Which operators carry a lower bound: 6 electrons in 5 orbitals of the molecule C=CNN

The molecule C₂H₆N₂ (SMILES C=CNN, with its heavy atoms numbered from the left). Bond lengths in Å: C1–C2 1.33; C1–H5 1.07. We keep 6 electrons in 5 delocalized RHF/6-31G orbitals, named by their main parts, and freeze the other 26. Filled in the mean field: 1 = σ(C1–H5), 2 = sp(N3) + π(C1–C2), 3 = sp(N3) − π(C1–C2). Empty: 4 = π*(C1–C2), 5 = σ*(C1–H5).

Let a_p and b_p remove an up and a down electron from orbital p, and E_pq = a_p†a_q + b_p†b_q. Then H = Σ h_pq E_pq + ½ Σ (pq|rs) (E_pq E_rs − δ_qr E_ps) is defined by these rounded integrals, with h_pq = h_qp and (pq|rs) = (qp|rs) = (rs|pq). Any others are set to zero. That can drop small repulsion integrals, apart from their mean field, which we add to h. With that and the rounding, this H is only a model of the active space. Energies are in millihartree.
h11 = −2462, h22 = −2070, h33 = −2011, h44 = −1803, h55 = −1557, h12 = 1, h13 = 2, h14 = −2, h15 = −192, h23 = 68, h24 = −16, h25 = −5, h34 = 98, h45 = 1
(11|11) = 688, (11|22) = 214, (11|33) = 350, (11|44) = 370, (11|55) = 644, (22|22) = 512, (22|33) = 364, (22|44) = 361, (22|55) = 215, (33|33) = 391, (33|44) = 407, (33|55) = 348, (44|44) = 486, (44|55) = 370, (55|55) = 652
(12|12) = 3, (13|13) = 20, (14|14) = 21, (15|15) = 158, (23|23) = 115, (24|24) = 61, (25|25) = 2, (34|34) = 111, (35|35) = 13, (45|45) = 15
(11|12) = −6, (11|14) = 2, (11|15) = 2, (11|23) = −81, (11|24) = 18, (11|25) = 2, (11|34) = −113, (11|45) = −2, (22|12) = 5, (22|15) = 33, (22|23) = 105, (22|24) = 21, (22|34) = 88, (22|45) = 2, (33|15) = 69, (33|23) = −18, (33|24) = 7, (33|34) = −20, (44|15) = 79, (44|23) = −64, (44|24) = −44, (44|34) = 3, (55|12) = −5, (55|14) = 2, (55|15) = −11, (55|23) = −79, (55|24) = 18, (55|25) = 3, (55|34) = −111, (55|45) = −2
(12|13) = −7, (12|14) = 6, (12|23) = 2, (12|25) = 2, (12|34) = 3, (12|35) = −5, (12|45) = 5, (13|14) = −20, (13|25) = −5, (13|35) = 14, (13|45) = −15, (14|25) = 5, (14|35) = −14, (14|45) = 16, (15|23) = −21, (15|24) = 9, (15|25) = −2, (15|34) = −36, (23|24) = 49, (23|34) = 48, (24|34) = −37, (25|35) = −4, (25|45) = 5, (35|45) = −14

E₀ is the lowest energy of this finite-basis H for 6 electrons with total spin 0. ⟨H⟩ is linear in the moments γ_pq = ⟨E_pq⟩ and Γ(pq|rs) = ⟨E_pq E_rs⟩ − δ_qr γ_ps, the spin-free one- and two-electron reduced density matrices (RDMs). As H is real, we can take the state to be real, with γ_pq = γ_qp and Γ(pq|rs) = Γ(rs|pq) = Γ(qp|sr). Minimizing ⟨H⟩ over all values of the moments that meet a chosen set of necessary conditions is a semidefinite program, and gives a lower bound (the variational 2-RDM method, or bootstrap).

Our operators are the excitations E_pq, the triplet excitations M_pq = √6 b_p†a_q, the singlet pairs S_pq = b_q a_p + b_p a_q, the triplet pairs T_pq = √6 a_q a_p, the hole pairs S† and T†, and c_p = √2 a_p and c†. The square roots only clear fractions. Averaging a state over all directions of its spin leaves γ and Γ unchanged, so we always do so, for trial states too. Then γ and Γ determine the averages of our operators' products. Normal ordering gives
⟨E_pq†E_rs⟩ = δ_pr γ_qs + Γ(qp|rs)
⟨M_pq†M_rs⟩ = 3δ_pr γ_qs − Γ(qp|rs) − 2Γ(qs|rp)
⟨S_pq†S_rs⟩ = Γ(pr|qs) + Γ(ps|qr)
For holes, add 2δ_pq w_rs + 2δ_rs w_pq − δ_ps w_rq − δ_rq w_ps to each Γ(pq|rs), where w = δ − γ.

The N-representability conditions that we impose are:
- Sum rules, two for the number of electrons and one for the total spin: R = Σ γ_pp − 6, R_pq = Σ_r Γ(pq|rr) − 5γ_pq and V_pq = Σ_r Γ(pr|rq) + γ_pq are zero.
- Box bounds: 0 ≤ γ_pp ≤ 2, 0 ≤ Γ(pp|qq) ≤ 4, and any other γ is within ±1 and Γ within ±2.
- ⟨A†A⟩ ≥ 0 for each single operator A above.
- The square O†O has ⟨O†O⟩ ≥ 0 for every real combination O of the operators in a chosen basis, so that their moment matrix ⟨A†B⟩ is positive semidefinite. It has a block for each type of operator, and the constant 1 counts as type E. Complete blocks give the P (S, T), Q (S†, T†) and G (E, M) conditions.

This H is small enough to diagonalize, so we do that first. To make a trial state, we take the main kets of the exact lowest state, and optimize and round their amplitudes. This trial state, which we don't normalize, gives an upper bound. In its kets, pq creates the singlet pair a_p†b_q† + a_q†b_p†, and pp creates a_p†b_p†.
ψ = 200|11 22 33⟩ − 32|11 22 44⟩ − 17|22 33 55⟩ − 12|11 23 44⟩ − 10|11 33 44⟩ − 4|13 22 45⟩ + 3|11 22 34⟩ + 3|22 44 55⟩ − 2|22 33 44⟩ + |12 33 45⟩ + |15 22 34⟩ + |23 44 55⟩
Its energy is U ≈ −8100.511, and its correlation energy, counted from its first ket, is 42. The orbitals hold 1.98, 1.99, 1.94, 0.07 and 0.02 electrons. By the gap we mean U minus the lower bound, and by a gain or loss a rise or fall of the lower bound. We also use E₀ to judge our progress and decide when to stop.

We start with all 111 operators in the basis. The bound is then −8102.238, and the gap is 1.727. Adding the T1 and T2 conditions as well, ⟨O†O + OO†⟩ ≥ 0 for every cubic O, would leave 0.259. The question is which of our operators the bound needs, if we let the gap grow to a limit of about 9.1. Choices are made before rounding, and ties or very near ties are broken arbitrarily. Gains, losses and computed bounds follow from the rounded gaps, so a very small gain or loss shows as zero. Moments, matrix entries, weights and other diagnostics are each rounded from unrounded values, so they can disagree in the last digits, or show as zero when small. Numbers are computed in floating point unless they are called proved. Proved bounds are rounded outwards, and the windows between them come from the printed numbers, as do percentages. By the minimizer we mean the optimal moments, taken near their analytic centre if they aren't unique.

Leaving aside the smallest blocks:
block | operators | gap without it | gap with no other block
E | 26 | 25.51 | 39.5
M | 25 | 4.43 | 495
S | 15 | 2.650 | 2448
S† | 15 | 4.88 | 1622
T | 10 | 1.727 | 7087
T† | 10 | 1.754 | 6837

The dual solution is a certificate: it writes ⟨H⟩ as the bound plus nonnegative terms, such as weighted squares. A term's slack is its value in ψ, so the slacks add up to the gap and show where the bound, or ψ, falls short. In a tight certificate, an operator's square can therefore have a large weight only if the operator nearly annihilates ψ. A certificate's split into squares isn't unique, so squares that we quote in different places can come from different splits.

These are some of the certificate's main squares:
weight | operator | slack
392 | E15 − 0.38 E11 − 0.38 E55 + 0.63 + … | 0.13
189 | E55 + E11 − 0.42 E34 − 2.04 + … | 0.08
109 | M24 + 0.21 M44 + 0.12 M33 − 0.11 M22 + … | 0.06
88 | M15 + 0.45 M22 + 0.37 M33 + 0.35 M44 + … | 0.15
36 | M34 + 0.47 M55 − 0.38 M22 − 0.38 M33 + … | 0.09
The sum E11 + E55 counts the electrons in σ(C1–H5) and σ*(C1–H5) together, and that number fluctuates much less than its parts: its variance is 0.00038 in ψ, against 0.031 for E11 alone.
The sum E11 + E55 counts the electrons in σ(C1–H5) and σ*(C1–H5) together, and that number fluctuates much less than its parts: its variance is 0.00038 in ψ, against 0.031 for E55 alone.
Since M24 puts an electron into the nearly full sp(N3) + π(C1–C2), it nearly annihilates ψ, and its square averages to only 0.035 there.

Losses from leaving out sum rules instead: the R_pp → 0.000; the other R_pq → 0.000; the spin rules → 0.017; all but R → 0.104.

We first remove the whole of blocks T, c and c†, which leaves a gap of 1.727. We then try removing each operator in turn, and drop E22, E41, E52, E53, M11, M12, M13, M14, M21, M25, M31, M35, M41, M45, M53, M54, S12, S13, S14, S25, S35, S45, S14†, S25†, S35†, T12†, T13†, T14†, T23†, T24†, T25†, T35† and T45†, which add little. That leaves a gap of 1.771. From here we remove one operator at a time. Removing an operator is like adding an infinite ε to its diagonal entry in the moment matrix. As ε grows, the bound falls at the rate Z, the operator's diagonal entry in the certificate's Gram matrix. But Z shrinks as other operators take over, at first over the range r = −Z/(dZ/dε). So Zr is a rough guide to the loss. It is usually too low, and far too low if the others can't take over fully. One extra solve gives Z and r for every operator, from the interior-point solver's Hessian on the central path at a barrier weight of gap/200. The first time, we try every removal by solving again. After that we try the four with the least Zr, five at random, and those that lost least when last tried. We take the one that loses least, and the tables show it with a random sample of the others that we tried.

Next we remove these, with the gap after each: S15 → 1.782; E21 → 1.807.

With 56 operators left, the gap is 1.807. We try 11 removals, and show 9.
operator | Z | r | Zr | loss
E23 | 23 | 0.00068 | 0.016 | 7.84
E33 | 15 | 0.0013 | 0.020 | 8.61
E35 | 7.0 | 0.0023 | 0.016 | 0.028
M23 | 27 | 0.0011 | 0.030 | 1.44
M32 | 5.0 | 0.0093 | 0.047 | 0.189
M33 | 14 | 0.0025 | 0.035 | 0.055
M52 | 0.0046 | 10 | 0.046 | 0.080
S24 | 0.89 | 0.022 | 0.020 | 0.040
S34† | 37 | 0.0036 | 0.13 | 0.719
We remove E35, which moves an electron from σ*(C1–H5) to sp(N3) − π(C1–C2).
The new minimizer has Γ(34|53) = −0.007 (0.000 in ψ; coefficient 0 in ⟨H⟩). For A = E35, B = E34, C = E43 and D = E42,
⟨A†A⟩ = γ55 + Γ(35|53) = 0.0023
⟨A†B⟩ = γ45 + Γ(34|53) = −0.0089, ⟨B†B⟩ = γ44 + Γ(34|43) = 0.061
⟨A†C⟩ = Γ(34|35) = −0.006, ⟨B†C⟩ = Γ(34|34) = −0.314, ⟨C†C⟩ = γ33 + Γ(34|43) = 1.93
⟨A†D⟩ = Γ(24|35) = 0.001, ⟨B†D⟩ = Γ(24|34) = 0.11, ⟨C†D⟩ = γ23 + Γ(24|43) = 0.00, ⟨D†D⟩ = γ22 + Γ(24|42) = 1.93
So O = A + 0.9B + 0.15C − 0.05D has ⟨O†O⟩ = −0.013, against 0.0032 in ψ.

With 55 operators left, the gap is 1.835. We try 11 removals, and show 6.
operator | Z | r | Zr | loss
E11 | 197 | 0.0014 | 0.28 | 18.15
M43 | 1.6 | 0.23 | 0.37 | 1.77
M52 | 0.0049 | 10 | 0.049 | 0.078
S24 | 0.88 | 0.023 | 0.020 | 0.048
S12† | 9.1 | 0.0018 | 0.016 | 0.143
S24† | 108 | 0.00055 | 0.059 | 2.19
We remove S24, which takes a singlet pair from sp(N3) + π(C1–C2) and π*(C1–C2).
The new minimizer has Γ(25|45) = −0.005 (0.000 in ψ; coefficient 10 in ⟨H⟩, counting every term with this moment) and Γ(35|45) = 0.0022 (0.0000 in ψ; coefficient −28 in ⟨H⟩). For A = S55, B = S34, C = S24 and D = S11,
⟨A†A⟩ = 2Γ(55|55) = 0.0356
⟨A†B⟩ = 2Γ(35|45) = 0.0043, ⟨B†B⟩ = Γ(33|44) + Γ(34|43) = 0.014
⟨A†C⟩ = 2Γ(25|45) = −0.0098, ⟨B†C⟩ = Γ(23|44) + Γ(24|43) = 0.024, ⟨C†C⟩ = Γ(22|44) + Γ(24|42) = 0.060
⟨A†D⟩ = 2Γ(15|15) = −0.365, ⟨B†D⟩ = 2Γ(13|14) = 0.001, ⟨C†D⟩ = 2Γ(12|14) = 0.000, ⟨D†D⟩ = 2Γ(11|11) = 3.96
So O = A − 0.7B + 0.4C + 0.1D has ⟨O†O⟩ = −0.0088, against 0.0038 in ψ.

With 54 operators left, the gap is 1.883. We try 13 removals, and show 6.
operator | Z | r | Zr | loss
E15 | 350 | 0.010 | 3.5 | 20.34
E55 | 199 | 0.0016 | 0.32 | 15.77
M33 | 15 | 0.0025 | 0.038 | 0.058
M52 | 0.0048 | 10 | 0.048 | 0.082
S12† | 7.7 | 0.0022 | 0.017 | 0.140
T34† | 32 | 0.0010 | 0.032 | 0.613
We remove M33, which flips the spin in sp(N3) − π(C1–C2).
The new minimizer has Γ(34|43) = −0.0100 (−0.0119 in ψ; coefficient 111 in ⟨H⟩) and Γ(44|44) = 0.0705 (0.0682 in ψ). For A = M23, B = M33 and C = M44,
⟨A†A⟩ = 3γ33 − 2Γ(22|33) − Γ(23|32) = 0.0156
⟨A†B⟩ = −3Γ(23|33) = −0.0195, ⟨B†B⟩ = 3γ33 − 3Γ(33|33) = 0.0251
⟨A†C⟩ = −Γ(23|44) − 2Γ(24|43) = 0.0006, ⟨B†C⟩ = −Γ(33|44) − 2Γ(34|43) = −0.0049, ⟨C†C⟩ = 3γ44 − 3Γ(44|44) = 0.0027
So O = A + 0.9B + 0.9C has ⟨O†O⟩ = −0.0038, against 0.0061 in ψ.

Next we remove S22, which leaves a gap of 2.006.

With 52 operators left, the gap is 2.006. We try 13 removals, and show 7.
operator | Z | r | Zr | loss
E32 | 3.6 | 0.0066 | 0.024 | 0.853
E33 | 16 | 0.0014 | 0.022 | 127.4
E42 | 0.73 | 0.56 | 0.41 | 1.60
E55 | 179 | 0.0021 | 0.38 | 16.64
M24 | 60 | 0.0017 | 0.10 | 0.100
M52 | 0.0049 | 10 | 0.049 | 0.073
S12† | 7.7 | 0.0022 | 0.017 | 0.146
We remove M52, which moves an electron from sp(N3) + π(C1–C2) to σ*(C1–H5) and flips its spin.
The new minimizer has Γ(15|15) = −0.183 (−0.168 in ψ; coefficient 158 in ⟨H⟩) and Γ(15|25) = 0.04 (0.00 in ψ; coefficient −4 in ⟨H⟩). For A = M15, B = M34, C = M51 and D = M52,
⟨A†A⟩ = 3γ55 − 2Γ(11|55) − Γ(15|51) = 0.0536
⟨A†B⟩ = −2Γ(13|45) − Γ(15|43) = −0.0329, ⟨B†B⟩ = 3γ44 − 2Γ(33|44) − Γ(34|43) = 0.17
⟨A†C⟩ = −3Γ(15|15) = 0.549, ⟨B†C⟩ = −2Γ(14|35) − Γ(15|34) = −0.12, ⟨C†C⟩ = 3γ11 − 2Γ(11|55) − Γ(15|51) = 5.94
⟨A†D⟩ = −3Γ(15|25) = −0.128, ⟨B†D⟩ = −2Γ(24|35) − Γ(25|34) = 0.00, ⟨C†D⟩ = 3γ12 − 2Γ(12|55) − Γ(15|52) = 0.00, ⟨D†D⟩ = 3γ22 − 2Γ(22|55) − Γ(25|52) = 5.92
So O = A + 0.1B − 0.09C + 0.02D has ⟨O†O⟩ = −0.0026, against 0.0030 in ψ.

With 51 operators left, the gap is 2.079. We try 14 removals, and show 8.
operator | Z | r | Zr | loss
E32 | 4.0 | 0.0062 | 0.025 | 0.903
E33 | 17 | 0.0013 | 0.022 | 128.1
E43 | 4.5 | 0.38 | 1.7 | 14.44
E44 | 12 | 0.0034 | 0.041 | 10.21
M22 | 58 | 0.0022 | 0.13 | 48.1
M24 | 63 | 0.0018 | 0.11 | 0.120
S11 | 0.35 | 0.54 | 0.19 | 0.600
S44 | 4.5 | 0.026 | 0.12 | 0.770
We remove M24, which moves an electron from π*(C1–C2) to sp(N3) + π(C1–C2) and flips its spin.
The new minimizer has Γ(12|45) = −0.013 (−0.008 in ψ; coefficient 10 in ⟨H⟩) and Γ(15|15) = −0.184 (−0.168 in ψ; coefficient 158 in ⟨H⟩). For A = M15, B = M24, C = M44 and D = M51,
⟨A†A⟩ = 3γ55 − 2Γ(11|55) − Γ(15|51) = 0.0541
⟨A†B⟩ = −2Γ(12|45) − Γ(15|42) = 0.0221, ⟨B†B⟩ = 3γ44 − 2Γ(22|44) − Γ(24|42) = 0.034
⟨A†C⟩ = −2Γ(14|45) − Γ(15|44) = −0.0026, ⟨B†C⟩ = −3Γ(24|44) = −0.0128, ⟨C†C⟩ = 3γ44 − 3Γ(44|44) = 0.004
⟨A†D⟩ = −3Γ(15|15) = 0.551, ⟨B†D⟩ = −2Γ(14|25) − Γ(15|24) = 0.082, ⟨C†D⟩ = −2Γ(14|45) − Γ(15|44) = −0.003, ⟨D†D⟩ = 3γ11 − 2Γ(11|55) − Γ(15|51) = 5.94
So O = A − 0.6B − 0.6C − 0.08D has ⟨O†O⟩ = −0.0074, against 0.0063 in ψ.

With 50 operators left, the gap is 2.199. We try 16 removals, and show 5.
operator | Z | r | Zr | loss
M44 | 29 | 0.013 | 0.38 | 0.443
M55 | 45 | 0.010 | 0.45 | 0.602
S23 | 0.10 | 0.77 | 0.077 | 0.169
S33† | 23 | 0.0054 | 0.12 | 57.9
S55† | 0.56 | 0.64 | 0.36 | 4.69
We remove S23, which takes a singlet pair from sp(N3) + π(C1–C2) and sp(N3) − π(C1–C2).

With 49 operators left, the gap is 2.368. We try 13 removals, and show 7.
operator | Z | r | Zr | loss
E14 | 13 | 0.012 | 0.16 | 10.00
E33 | 25 | 0.0012 | 0.030 | 128.0
E51 | 3.2 | 0.91 | 2.9 | 6.69
M32 | 8.5 | 0.028 | 0.24 | 0.381
S12† | 23 | 0.0036 | 0.083 | 0.183
S13† | 65 | 0.011 | 0.72 | 1.23
T34† | 26 | 0.0014 | 0.036 | 0.499
We remove S12†, which puts a singlet pair into σ(C1–H5) and sp(N3) + π(C1–C2). That makes the constant matter more: its loss rises from 2.58 to 3.77.
The new minimizer has Γ(11|12) = 0.008 (0.000 in ψ; coefficient −12 in ⟨H⟩) and Γ(15|25) = 0.05 (0.00 in ψ; coefficient −4 in ⟨H⟩). For A = S12†, B = S11† and C = S55†,
⟨A†A⟩ = 2 − γ11 − γ22 + Γ(11|22) + Γ(12|21) = 0.002
⟨A†B⟩ = −2γ12 + 2Γ(11|12) = 0.017, ⟨B†B⟩ = 4 − 4γ11 + 2Γ(11|11) = 0.037
⟨A†C⟩ = 2Γ(15|25) = 0.11, ⟨B†C⟩ = 2Γ(15|15) = −0.37, ⟨C†C⟩ = 4 − 4γ55 + 2Γ(55|55) = 3.96
So O = A − 0.9B − 0.1C has ⟨O†O⟩ = −0.048, against 0.0028 in ψ.

With 48 operators left, the gap is 2.551. We try 12 removals, and show 7.
operator | Z | r | Zr | loss
E33 | 20 | 0.0019 | 0.038 | 128.0
M32 | 6.4 | 0.026 | 0.17 | 0.393
M44 | 26 | 0.015 | 0.39 | 0.380
S24† | 65 | 0.0024 | 0.16 | 25.19
S44† | 2.1 | 0.27 | 0.57 | 6.47
S45† | 0.17 | 1.1 | 0.19 | 0.341
T15† | 45 | 0.0011 | 0.050 | 0.55
We remove S45†, which puts a singlet pair into π*(C1–C2) and σ*(C1–H5).
The new minimizer has this moment matrix. For A = S13† and B = S45†,
⟨A†A⟩ = 2 − γ11 − γ33 + Γ(11|33) + Γ(13|31) = 0.0003
⟨A†B⟩ = Γ(14|35) + Γ(15|34) = 0.107, ⟨B†B⟩ = 2 − γ44 − γ55 + Γ(44|55) + Γ(45|54) = 1.91
So O = A − 0.06B has ⟨O†O⟩ = −0.0057, against 0.00076 in ψ.

With 47 operators left, the gap is 2.892. We try 13 removals, and show 9.
operator | Z | r | Zr | loss
E13 | 28 | 0.011 | 0.31 | 0.75
E23 | 25 | 0.0014 | 0.035 | 8.37
E31 | 17 | 0.040 | 0.68 | 1.15
E33 | 19 | 0.0021 | 0.040 | 128.1
E51 | 3.4 | 0.85 | 2.9 | 15.23
M32 | 5.7 | 0.031 | 0.18 | 0.20
M44 | 11 | 0.0072 | 0.079 | 0.068
S55† | 0.43 | 0.65 | 0.28 | 20.43
T34† | 26 | 0.0020 | 0.052 | 0.78
We remove M44, which flips the spin in π*(C1–C2).
The new minimizer has Γ(14|45) = −0.006 (0.000 in ψ; coefficient 32 in ⟨H⟩) and Γ(15|15) = −0.186 (−0.168 in ψ; coefficient 158 in ⟨H⟩). For A = M15, B = M44, C = M34 and D = M51,
⟨A†A⟩ = 3γ55 − 2Γ(11|55) − Γ(15|51) = 0.058
⟨A†B⟩ = −2Γ(14|45) − Γ(15|44) = 0.0118, ⟨B†B⟩ = 3γ44 − 3Γ(44|44) = 0.005
⟨A†C⟩ = −2Γ(13|45) − Γ(15|43) = −0.042, ⟨B†C⟩ = −3Γ(34|44) = 0.023, ⟨C†C⟩ = 3γ44 − 2Γ(33|44) − Γ(34|43) = 0.18
⟨A†D⟩ = −3Γ(15|15) = 0.559, ⟨B†D⟩ = −2Γ(14|45) − Γ(15|44) = 0.012, ⟨C†D⟩ = −2Γ(14|35) − Γ(15|34) = −0.14, ⟨D†D⟩ = 3γ11 − 2Γ(11|55) − Γ(15|51) = 5.94
So O = A − 0.9B + 0.3C − 0.1D has ⟨O†O⟩ = −0.022, against 0.010 in ψ.

With 46 operators left, the gap is 2.960. We try 12 removals, and show 8.
operator | Z | r | Zr | loss
E23 | 30 | 0.0013 | 0.039 | 8.74
E51 | 3.5 | 0.79 | 2.8 | 15.23
M22 | 72 | 0.010 | 0.72 | 48.4
M32 | 5.8 | 0.030 | 0.17 | 0.17
S34 | 1.9 | 0.028 | 0.053 | 1.39
S13† | 3.1 | 0.010 | 0.031 | 0.82
S33† | 17 | 0.022 | 0.37 | 58.7
T15† | 46 | 0.0015 | 0.069 | 0.76
We remove M32, which moves an electron from sp(N3) + π(C1–C2) to sp(N3) − π(C1–C2) and flips its spin.
The new minimizer has Γ(22|23) = 0.0209 (0.0189 in ψ; coefficient 210 in ⟨H⟩). For A = M22 and B = M32,
⟨A†A⟩ = 3γ22 − 3Γ(22|22) = 0.0199
⟨A†B⟩ = −3Γ(22|23) = −0.0628, ⟨B†B⟩ = 3γ22 − 2Γ(22|33) − Γ(23|32) = 0.165
So O = A + 0.4B has ⟨O†O⟩ = −0.0039, against 0.00052 in ψ.

With 45 operators left, the gap is 3.13. We try 10 removals, and show 8.
operator | Z | r | Zr | loss
E31 | 19 | 0.044 | 0.84 | 1.98
E32 | 16 | 0.014 | 0.22 | 11.09
E45 | 52 | 0.017 | 0.88 | 2.42
M55 | 5.1 | 0.0051 | 0.026 | 0.16
S33 | 0.093 | 1.7 | 0.16 | 0.53
S34 | 2.0 | 0.029 | 0.058 | 1.60
S55 | 37 | 0.0079 | 0.29 | 2.15
S33† | 21 | 0.036 | 0.76 | 59.9
We remove M55, which flips the spin in σ*(C1–H5).
The new minimizer has Γ(25|53) = 0.012 (0.000 in ψ; coefficient −8 in ⟨H⟩), Γ(55|55) = 0.020 (0.014 in ψ), γ33 = 1.938, γ55 = 0.020, Γ(22|33) = 3.859, Γ(23|32) = −1.919 and Γ(23|55) = 0.001. For O = M55 + 0.7 M23,
⟨O†O⟩ = [3γ55 − 3Γ(55|55)] + 0.49[3γ33 − 2Γ(22|33) − Γ(23|32)] − 1.4[Γ(23|55) + 2Γ(25|53)] = 0.000 + 0.007 − 0.035 = −0.028, against 0.013 in ψ.

With 44 operators left, the gap is 3.29. We try 11 removals, and show 7.
operator | Z | r | Zr | loss
E13 | 32 | 0.012 | 0.38 | 36.6
E33 | 60 | 0.0049 | 0.29 | 128.3
E42 | 1.0 | 1.1 | 1.1 | 2.42
E51 | 3.5 | 0.83 | 2.9 | 15.26
S34 | 2.1 | 0.030 | 0.063 | 1.52
S13† | 3.1 | 0.011 | 0.034 | 0.66
T15† | 42 | 0.0018 | 0.076 | 0.58
We remove T15†, which puts a triplet pair into σ(C1–H5) and σ*(C1–H5).

Next we remove T34†, which leaves a gap of 3.87.

With 42 operators left, the gap is 3.87. We try 10 removals, and show 7.
operator | Z | r | Zr | loss
E13 | 27 | 0.0036 | 0.10 | 36.4
E14 | 15 | 0.011 | 0.17 | 49.8
E42 | 1.1 | 1.1 | 1.2 | 2.45
M23 | 35 | 0.016 | 0.56 | 20.26
S11 | 0.44 | 0.83 | 0.37 | 0.62
S44 | 1.8 | 0.049 | 0.088 | 0.41
S13† | 3.5 | 0.010 | 0.035 | 0.80
We remove S44, which takes a singlet pair from π*(C1–C2).

Next we remove S33, which leaves a gap of 4.50.

With 40 operators left, the gap is 4.50. We try 9 removals, and show 5.
operator | Z | r | Zr | loss
M22 | 26 | 0.011 | 0.29 | 48.1
S11 | 0.16 | 0.52 | 0.083 | 0.17
S34 | 3.0 | 0.030 | 0.090 | 1.02
S11† | 72 | 0.0090 | 0.65 | 72.4
S23† | 192 | 0.015 | 2.9 | 40.1
We remove S11, which takes a singlet pair from σ(C1–H5).

With 39 operators left, the gap is 4.67. We try 12 removals, and show 5.
operator | Z | r | Zr | loss
1 | 1170 | 0.00022 | 0.26 | 4.23
E44 | 29 | 0.0035 | 0.10 | 168.9
M15 | 99 | 0.024 | 2.4 | 46.5
S34 | 8.0 | 0.032 | 0.26 | 0.85
S13† | 3.9 | 0.010 | 0.039 | 0.66
We remove S13†, which puts a singlet pair into σ(C1–H5) and sp(N3) − π(C1–C2). That makes the constant matter more: its loss rises from 4.23 to 7.86.

With 38 operators left, the gap is 5.33. We try 12 removals, and show 7.
operator | Z | r | Zr | loss
E24 | 54 | 0.0023 | 0.12 | 29.2
E25 | 56 | 0.012 | 0.67 | 30.5
E31 | 14 | 0.029 | 0.41 | 1.75
E32 | 13 | 0.013 | 0.17 | 11.15
M34 | 22 | 0.021 | 0.46 | 1.48
M51 | 1.1 | 2.0 | 2.2 | 4.78
S34 | 8.3 | 0.033 | 0.27 | 0.89
We remove S34, which takes a singlet pair from sp(N3) − π(C1–C2) and π*(C1–C2).

Next we remove these, with the gap after each: S55 → 6.22; E31 → 7.80.

Every removal that we try now would take the gap past our limit, so we stop. A check of all the removals shows that the cheapest, of E42, would raise it to 10.23. We end with these 35 operators, for which the bound is −8108.31 and the gap is 7.80:
Block E: all but E21, E22, E31, E35, E41, E52 and E53
Block M: M15, M22, M23, M34, M42, M43, M51
Block S†: all but S12†, S13†, S14†, S25†, S35† and S45†

Losses don't add. Two operators that can stand in for each other lose more together than the sum, and two that need each other lose less. We try a random 40 of the 405 pairs that share an orbital or a block. These are the three that lose most relative to the sum, the two that lose least, and three more at random:
A | B | without A | without B | without both
E23 | E24 | 18.51 | 30.6 | 41.8
E23 | E51 | 18.51 | 16.17 | 99.4
E34 | E42 | 93.2 | 2.43 | 94.9
E42 | E51 | 2.43 | 16.17 | 43.7
E42 | S44† | 2.43 | 50.7 | 164.0
E51 | M51 | 16.17 | 25.0 | 47.5
E54 | E55 | 50.2 | 187.9 | 217.1
M22 | M23 | 48.8 | 39.5 | 87.2

The sum-of-squares certificate for the conditions that we chose, rounded to rational numbers and verified in exact arithmetic, proves E₀ ≥ −8108.31. These are some of its main squares:
weight | operator | slack
323 | E55 + 0.99 E11 − 0.39 E34 − 2.38 + … | 0.2
301 | E15 − 0.23 E34 + 0.15 E44 − 0.32 + … | 0.3
130 | S22† + 0.33 S33† + 0.28 S24† + 0.2 S34† + … | 0.03
109 | E23 + 0.59 E33 + 0.58 E34 − 1.19 + … | 0.1
90 | M15 − 0.12 M34 + 0.1 M22 − 0.1 M51 + … | 0.3
35 | M34 − 0.16 M43 + 0.09 M22 + 0.06 M42 + … | 0.03
Since E15 takes an electron from the nearly empty σ*(C1–H5), it nearly annihilates ψ, and its square averages to only 0.016 there.

With the trial state, we have proved −8108.31 ≤ E₀ ≤ −8100.51, a window of 7.80, or 19% of ψ's correlation energy. Our earlier diagonalization gave E₀ ≈ −8100.76, so the lower bound is off by 7.55 and the upper by 0.25.